Certified bond orders and spin densities of a C₈H₈ non-Kekulé diradical with one square in the Pariser–Parr–Pople model

The molecule is C₈H₈, with the SMILES [CH2]C([CH2])=CC1=CC=C1. Its eight carbons, numbered in that order, have one π orbital each, and the eight bonds are 1–2–3, 4–5–6–7–8, 2–4 and 5–8. The Hamiltonian is H = −t Σ hᵢⱼ + U Σ nᵢ↑nᵢ↓ + Σ Vᵢⱼ(nᵢ − 1)(nⱼ − 1), where hᵢⱼ = Σσ (c†ᵢσ cⱼσ + h.c.) hops along a bond. Here t = 2.4 eV and U = 8 eV. The geometry is idealized as flat, with bonds of 1.4 Å, regular rings, radial bonds from the rings and 120° angles in the chains; 1–2–4–5 and 2–4–5–8 are trans. The last sum has each pair of atoms once. At r Å apart, Vᵢⱼ is the screened form U/(2√(1 + 0.6117r²)) rounded to 0.01 eV, which at the shortest distances gives 2.70 eV at 1.40 Å, 2.17 eV at 1.98 Å and 1.87 eV at 2.42 Å.

Consider the lowest state of this finite lattice model with eight π electrons and total spin S = Sᶻ = 1, or the equal mixture if there are several. We bound its expectation values of 12 local operators X, such as h₄₅, Sᶻ₁, n₁↑n₁↓ and S₄·S₅. A bond's order is ⟨hᵢⱼ⟩/2.

Bounds are rounded outwards (lower ones down, upper ones up, after a tiny safety margin that can shift even round values). Ratios and percentages come from the printed numbers.

The Hückel levels are ±5.314, ±4.020, ±1.294 and 0 (twice) eV, so eight free electrons leave an open shell, with two in the two orbitals at 0 eV. A Lanczos vector of spin 1 over 3136 determinants shows that the lowest triplet has ⟨H⟩ ≤ −13.5867 eV, against −12.6129 eV for the best determinant found, a correlation energy of 0.9738 eV. So that triplet's ⟨X⟩ lies between the least and greatest values over all moments that obey its ceiling on ⟨H⟩, make ⟨A†B⟩ a positive semidefinite matrix, and have ⟨A†Z⟩ = 0 for Z = Σnᵢ − 8 and the total Sᶻ − 1 and S⁺. They are also invariant under particle–hole conjugation. A and B run over 1, cᵢσ, nᵢ, nᵢ↑nᵢ↓, cᵢ↑cᵢ↓ and the spins Sᵢ and the families below, together with adjoints, spin-rotated images and i ↔ j.

level | added | moments | ⟨H⟩ ≥ | room under the ceiling | room/correlation energy | seconds for all X
1 | nᵢ↓cᵢ↑ on the 8 atoms | 324 | −15.0700 | 1.4833 | 152% | 2.5
2 | c†c and cc on all 28 pairs (the D, Q and G conditions) | 1794 | −13.7469 | 0.1602 | 16% | 100
3 | Sᶻᵢcⱼ↑ + S⁻ᵢcⱼ↓ on the 8 bonds | 1992 | −13.7090 | 0.1223 | 13% | 140
4 | stationarity conditions, ⟨[H, A†B]⟩ = 0, true of any eigenstate, for A and B of the form cᵢ↑ or nᵢ↓cᵢ↑ | 2076 | −13.7074 | 0.1207 | 12% | 210

Each end of each interval on ⟨X⟩ has its own verified certificate.

X | free electrons | level 1 | level 2 | level 3 | level 4 | trial state
h₁₂ | 1.285 | [−0.10, 1.90] | [0.71, 1.50] | [0.771, 1.466] | [0.939, 1.308] | 1.157
h₂₃ | 1.285 | [−0.08, 1.91] | [0.72, 1.51] | [0.778, 1.470] | [0.946, 1.314] | 1.163
h₂₄ | 0.827 | [−0.11, 1.73] | [0.48, 1.14] | [0.517, 1.090] | [0.643, 0.942] | 0.773
h₄₅ | 1.574 | [0.04, 1.88] | [1.00, 1.62] | [1.069, 1.599] | [1.160, 1.510] | 1.395
h₅₈ | 0.743 | [−0.34, 1.76] | [0.32, 1.11] | [0.373, 1.056] | [0.526, 0.906] | 0.698
h₄₅ − h₅₈ | 0.831 | [−1.33, 1.83] | [0.02, 1.16] | [0.126, 1.108] | [0.330, 0.906] | 0.697
Sᶻ₁ | 0.250 | [−0.31, 0.51] | [0.10, 0.44] | [0.134, 0.422] | [0.171, 0.394] | 0.309
Sᶻ₇ | 0.000 | [−0.30, 0.47] | [−0.20, 0.06] | [−0.189, 0.027] | [−0.160, −0.001] | −0.113
n₁↑n₁↓ | 0.188 | [−0.01, 0.34] | [0.039, 0.151] | [0.045, 0.144] | [0.068, 0.120] | 0.093
n₂↑n₂↓ | 0.250 | [0.04, 0.39] | [0.122, 0.222] | [0.132, 0.217] | [0.135, 0.213] | 0.177
S₂·S₄ | −0.064 | [−0.67, 0.67] | [−0.27, −0.01] | [−0.243, −0.019] | [−0.228, −0.026] | −0.111
S₄·S₅ | −0.232 | [−0.70, 0.70] | [−0.47, −0.20] | [−0.449, −0.232] | [−0.429, −0.248] | −0.356

Level 2 proves that bond 4–5 has a higher order than 5–8 and that the interaction lowers ⟨n₁↑n₁↓⟩. Level 4 proves that the interaction lowers ⟨S₄·S₅⟩ and that the spin density on atom 7 is negative. Subtracting level 4's intervals of h₄₅ and h₅₈ would give [0.254, 0.984], 1.27 times as wide as bounding the difference itself. Stationarity narrows the intervals by 8% for n₂↑n₂↓ up to 48% for h₂₄.

A worse trial state raises the ceiling. At level 3 the interval for h₅₈ then grows like this:

ceiling raised by | room | interval | width/√room
0 | 0.1223 | [0.373, 1.056] | 2.0
0.1 | 0.2223 | [0.254, 1.173] | 1.9
0.4 | 0.5223 | [0.010, 1.407] | 1.9
2 | 2.1223 | [−0.694, 1.933] | 1.8

From the first row to the third, the width goes as the room to the power 0.49, near the ½ expected if the least energy at fixed ⟨X⟩ is quadratic in ⟨X⟩.